The first gap of a non-separable two-dimensional optical lattice, without searching the zone

An atom in the infinite continuum has H = −(∂x² + 1.5∂y²) + V, of period 2π in each coordinate, with

V = −0.8 C₁ − 0.8 C₂ + 0.2 C₃ − 0.4 C₄
C₁ = cos x
C₂ = cos y
C₃ = cos 2x
C₄ = cos x cos 2y

All quantities are dimensionless, and Eₙ(k) is the nth Bloch level. Bound Δ = min E₂(k) − max E₁(k).

Bounds are rounded outwards (lower ones down, upper ones up). Percentages and bounds on Δ come from the printed numbers.

First compare with separable potentials. For factors in [−1, 1], a product falls short of 1 by at most the sum of their shortfalls, and is at most the mean of their squares. Both bounds are exact at the origin:

−1 + cos x + cos 2y ≤ C₄ ≤ 1/2 + (1/4) cos 2x + (1/4) cos 4y
V ≥ V₋ = −0.2 − 0.8 cos x + 0.1 cos 2x − 0.8 cos y − 0.1 cos 4y
V ≤ V₊ = 0.4 − 1.2 cos x + 0.2 cos 2x − 0.8 cos y − 0.4 cos 2y

Their bands are sums of one-dimensional bands, whose edges are periodic or antiperiodic levels. Leaving out the constants:

axis | V₋: band 1 starts above | V₋: band 2 starts above | V₊: band 1 ends below
x | −0.249 | 0.531 | −0.442
y | −0.193 | 0.714 | −0.135

So E₁ ≤ 0.4 − 0.442 − 0.135 = −0.177 and, exciting along x, E₂ ≥ −0.2 + 0.531 − 0.193 = 0.138. That proves Δ ≥ 0.315.

Next put walls at x, y = ±π. Every Bloch state is allowed by free (Neumann) walls, and every state within hard (Dirichlet) walls obeys any Bloch condition. So at all k, E₂ is at least the second free level N₂, and E₁ at most the first hard level D₁. The box's states separate by parity. Term by term V ≥ −(0.8×1 + 0.8×1 + 0.2×1 + 0.4×1) = −2.2, and subdividing the cell proves V ≥ v = −1.81.

The factor cosⁿ(x/2) vanishes on the walls, and has ⟨−∂x²⟩ = n²/(8n − 4) and ⟨cos hx⟩ = n!²/[(n − h)!(n + h)!]. The product with n = 2 and 2 has kinetic energy 1/3 + 1/2, and ⟨C₁⟩ = 2/3, ⟨C₂⟩ = 2/3, ⟨C₃⟩ = 1/6 and ⟨C₄⟩ = 1/9. So D₁ ≤ −0.244, which with the bound from V₋ gives Δ ≥ 0.382.

N₂ is the least of the second all-even free level and the other parities' lowest ones. To see how one is bounded, take the lowest that is odd only in x.

function | kinetic energy t | mean square
f₁ = sin(x/2) | 0.25 | 1/2
f₂ = sin(x/2) cos y | 1.75 | 1/4
f₃ = sin(3x/2) | 2.25 | 1/2
f₄ = sin(3x/2) cos y | 3.75 | 1/4
f₅ = sin(5x/2) | 6.25 | 1/2
f₆ = sin(x/2) cos 2y | 6.25 | 1/4
f₇ = sin(5x/2) cos y | 7.75 | 1/4
f₈ = sin(3x/2) cos 2y | 8.25 | 1/4
f₉ = sin(x/2) cos 3y | 13.75 | 1/4
f₁₀ = sin(3x/2) cos 3y | 15.75 | 1/4

C₁f₁ = −(1/2) f₁ + (1/2) f₃
C₂f₁ = f₂
C₃f₁ = −(1/2) f₃ + (1/2) f₅
C₄f₁ = −(1/2) f₆ + (1/2) f₈
Vf₁ = 0.4 f₁ − 0.8 f₂ − 0.5 f₃ + 0.1 f₅ + 0.2 f₆ − 0.2 f₈
C₁f₂ = −(1/2) f₂ + (1/2) f₄
C₂f₂ = (1/2) f₁ + (1/2) f₆
C₃f₂ = −(1/2) f₄ + (1/2) f₇
C₄f₂ = −(1/4) f₂ + (1/4) f₄ − (1/4) f₉ + (1/4) f₁₀
Vf₂ = −0.4 f₁ + 0.5 f₂ − 0.6 f₄ − 0.4 f₆ + 0.1 f₇ + 0.1 f₉ − 0.1 f₁₀

Orthogonal to f₁ and f₂, H ≥ t + v ≥ 2.25 − 1.81 = 0.44. So E = −0.04 is a lower bound if the Schur complement of H − E on f₁ and f₂ is nonnegative. Each other function lowers that by at most the product of its couplings over t + v − E, which leaves 1/2 × [[a, b], [b, c]], with
a = 0.69 − 0.25/0.48 − 0.03/4.48 − 0.02/6.48 ≥ 0.159
c = 1.145 − 0.18/1.98 − 0.08/4.48 − 0.005/5.98 − 0.005/11.98 − 0.005/13.98 ≥ 1.034
|b| = |−0.4 + 0.04/4.48| ≤ 0.392
As a > 0 and ac ≥ b², this level is at least −0.04. That is no better than the 0.138 from V₋.

In large bases of sines and cosines, Ritz's method and a Schur complement, with V ≥ −1.81 on the omitted functions, give:

walls | first function | its energy | lowest level | second level
free | 1 | 0 | [−0.455, −0.454] | [1.077, 1.078]
free | sin(y/2) | 0.775 | [0.495, 0.496] | –
free | sin(x/2) | 0.65 | [0.31647, 0.31648] | –
free | sin(x/2) sin(y/2) | 1.425 | [1.204, 1.205] | –
hard | cos(x/2) cos(y/2) | −0.175 | [−0.29634, −0.29633] | –

So N₂ ≥ 0.31647, from the sin(x/2) level, D₁ ≤ −0.29633, and Δ ≥ 0.61280. Conversely, E₂ ≤ 0.31648 at k = (1/2, 0) and E₁ ≥ −0.29634 at (1/2, 1/2), so Δ ≤ 0.61282. Reflected in the walls, a box's states are Bloch states, and here the walls lose nothing within the precision. Smaller bases, with at least one function for each level, fall short of that upper bound on Δ as follows.

kinetic energy up to | free functions | N₂ ≥ | D₁ ≤ | Δ ≥ | relative shortfall | time
1 | 5 | −0.68 | −0.17 | −0.51 | 183% | 7 ms
2.5 | 10 | 0.27 | −0.17 | 0.44 | 28% | 17 ms
5 | 17 | 0.315 | −0.285 | 0.600 | 2.1% | 8 ms
10 | 33 | 0.3164 | −0.2951 | 0.6115 | 0.22% | 10 ms
20 | 60 | 0.31647 | −0.29631 | 0.61278 | 0.0065% | 9 ms

Moving one pair of walls to 0 and 2π gives N₂ ≥ −0.407 and D₁ ≤ 0.44 for x; N₂ ≥ −0.344 and D₁ ≤ 0.554 for y. Each of these fails to separate the bands.